Certified correlations of the spin-½ XXZ chain with a field along z

Each site n ∈ ℤ has a spin Sₙ of length ½ (ħ = 1), and

H = Σₙ [SˣₙSˣₙ₊₁ + SʸₙSʸₙ₊₁ + 1.5 SᶻₙSᶻₙ₊₁ − 1.5 Sᶻₙ].

Bound the mean of O = SˣₙSˣₙ₊₂ + SʸₙSʸₙ₊₂, averaged over n, in every ground state, and then other correlations.

Bounds are rounded outwards (lower ones down, upper ones up). Widths come from the printed bounds.

The spectrum of O runs from −0.5 to 0.5. A matrix-product state of bond dimension χ = 48 has energy at most U = −0.6205 per site. A ground state of H is a trial state for H + tΣₙO, so if that operator's energy is at least L(t), then t⟨O⟩ ≥ L(t) − U.

For t = 0.5, that operator is the sum of the translates of

K = 0.33 (Sˣ₁Sˣ₂ + Sʸ₁Sʸ₂) + 0.34 (Sˣ₂Sˣ₃ + Sʸ₂Sʸ₃) + 0.33 (Sˣ₃Sˣ₄ + Sʸ₃Sʸ₄) − 0.03 Sᶻ₁Sᶻ₂ + 1.56 Sᶻ₂Sᶻ₃ − 0.03 Sᶻ₃Sᶻ₄ − 0.02 Sᶻ₁ − 0.73 Sᶻ₂ − 0.73 Sᶻ₃ − 0.02 Sᶻ₄ + 0.25 (Sˣ₁Sˣ₃ + Sʸ₁Sʸ₃) + 0.25 (Sˣ₂Sˣ₄ + Sʸ₂Sʸ₄).

The lowest sectors of K begin at −0.541 for total Sᶻ = −1, −0.595 for 0 and −0.586 for 1. So ⟨O⟩ ≥ (−0.595 + 0.6205)/0.5 ≥ 0.051.

For t = −1, take

K = 0.6 (Sˣ₁Sˣ₂ + Sʸ₁Sʸ₂) − 0.2 (Sˣ₂Sˣ₃ + Sʸ₂Sʸ₃) + 0.6 (Sˣ₃Sˣ₄ + Sʸ₃Sʸ₄) + 0.2 Sᶻ₁Sᶻ₂ + 1.1 Sᶻ₂Sᶻ₃ + 0.2 Sᶻ₃Sᶻ₄ − 0.2 Sᶻ₁ − 0.55 Sᶻ₂ − 0.55 Sᶻ₃ − 0.2 Sᶻ₄ − 0.5 (Sˣ₁Sˣ₃ + Sʸ₁Sʸ₃) − 0.5 (Sˣ₂Sˣ₄ + Sʸ₂Sʸ₄).

The lowest sectors of K begin at −0.875 for total Sᶻ = 0, −(13 + 2√122)/40 ≈ −0.8773 for 1 and −0.375 for 2. So ⟨O⟩ ≤ (−0.878 + 0.6205)/(−1) ≤ 0.258.

Averaged over translations, any state's density matrix on S₁…S₇ has equal marginals on its first and last six spins. Minimizing the energy over all such matrices, at round values of t picked with hindsight from the optimization below, gives:

t | L(t) | ⟨O⟩
−1 | −0.824 | ≤ 0.204
−0.5 | −0.719 | ≤ 0.197
−0.2 | −0.6627 | ≤ 0.211
0.2 | −0.6056 | ≥ 0.074
0.5 | −0.580 | ≥ 0.081
1 | −0.601 | ≥ 0.019

With t optimized for each side, and shown rounded, the interval closes as follows. Each row rests on separate certificates, which are not printed. Widths are fractions of the operator's spectral range.

cluster | L(0) | best t (lower, upper) | ⟨O⟩ | width | time
S₁S₂S₃ | −0.709 | 0.3394, −3.4 | 0.028 to 0.360 | 33% | 0.06 s
S₁…S₄ | −0.652 | 0.53, −1.44 | 0.058 to 0.255 | 20% | 0.09 s
S₁…S₅ | −0.646 | 0.56, −0.75 | 0.059 to 0.231 | 17% | 0.1 s
S₁…S₆ | −0.640 | 0.405, −0.79 | 0.082 to 0.225 | 14% | 0.1 s
S₁…S₇ | −0.631 | 0.37, −0.46 | 0.085 to 0.197 | 11% | 0.4 s

Without any U, S₁…S₇ allows −0.354 to 0.354; with U = −0.47499 (χ = 1), −0.125 to 0.291; with U = −0.61 (χ = 2), 0.061 to 0.214; with U = −0.6191 (χ = 4), 0.081 to 0.200.

The same method bounds other means. The last two columns, from the density matrix that gives L(0) and from the trial state, are uncertified.

operator | spectral range | proved on S₁…S₇ | width | at L(0) | trial state
SˣₙSˣₙ₊₁ + SʸₙSʸₙ₊₁ | 1 | −0.302 to −0.248 | 5.4% | −0.279 | −0.267
SᶻₙSᶻₙ₊₁ | 0.5 | −0.137 to −0.032 | 21% | −0.095 | −0.085
Sᶻₙ | 1 | 0.087 to 0.212 | 13% | 0.140 | 0.150
SᶻₙSᶻₙ₊₂ | 0.5 | −0.012 to 0.053 | 13% | 0.017 | 0.021
SˣₙSˣₙ₊₂ + SʸₙSʸₙ₊₂ | 1 | 0.085 to 0.197 | 11% | 0.143 | 0.134
SᶻₙSᶻₙ₊₃ | 0.5 | −0.010 to 0.091 | 20% | 0.041 | 0.039
SˣₙSˣₙ₊₃ + SʸₙSʸₙ₊₃ | 1 | −0.160 to −0.031 | 13% | −0.096 | −0.082
SᶻₙSᶻₙ₊₄ | 0.5 | −0.064 to 0.057 | 24% | −0.013 | 0.004
SˣₙSˣₙ₊₄ + SʸₙSʸₙ₊₄ | 1 | 0.037 to 0.176 | 14% | 0.110 | 0.075

The signs of ⟨SᶻₙSᶻₙ₊₂⟩, ⟨SᶻₙSᶻₙ₊₃⟩ and ⟨SᶻₙSᶻₙ₊₄⟩ stay open.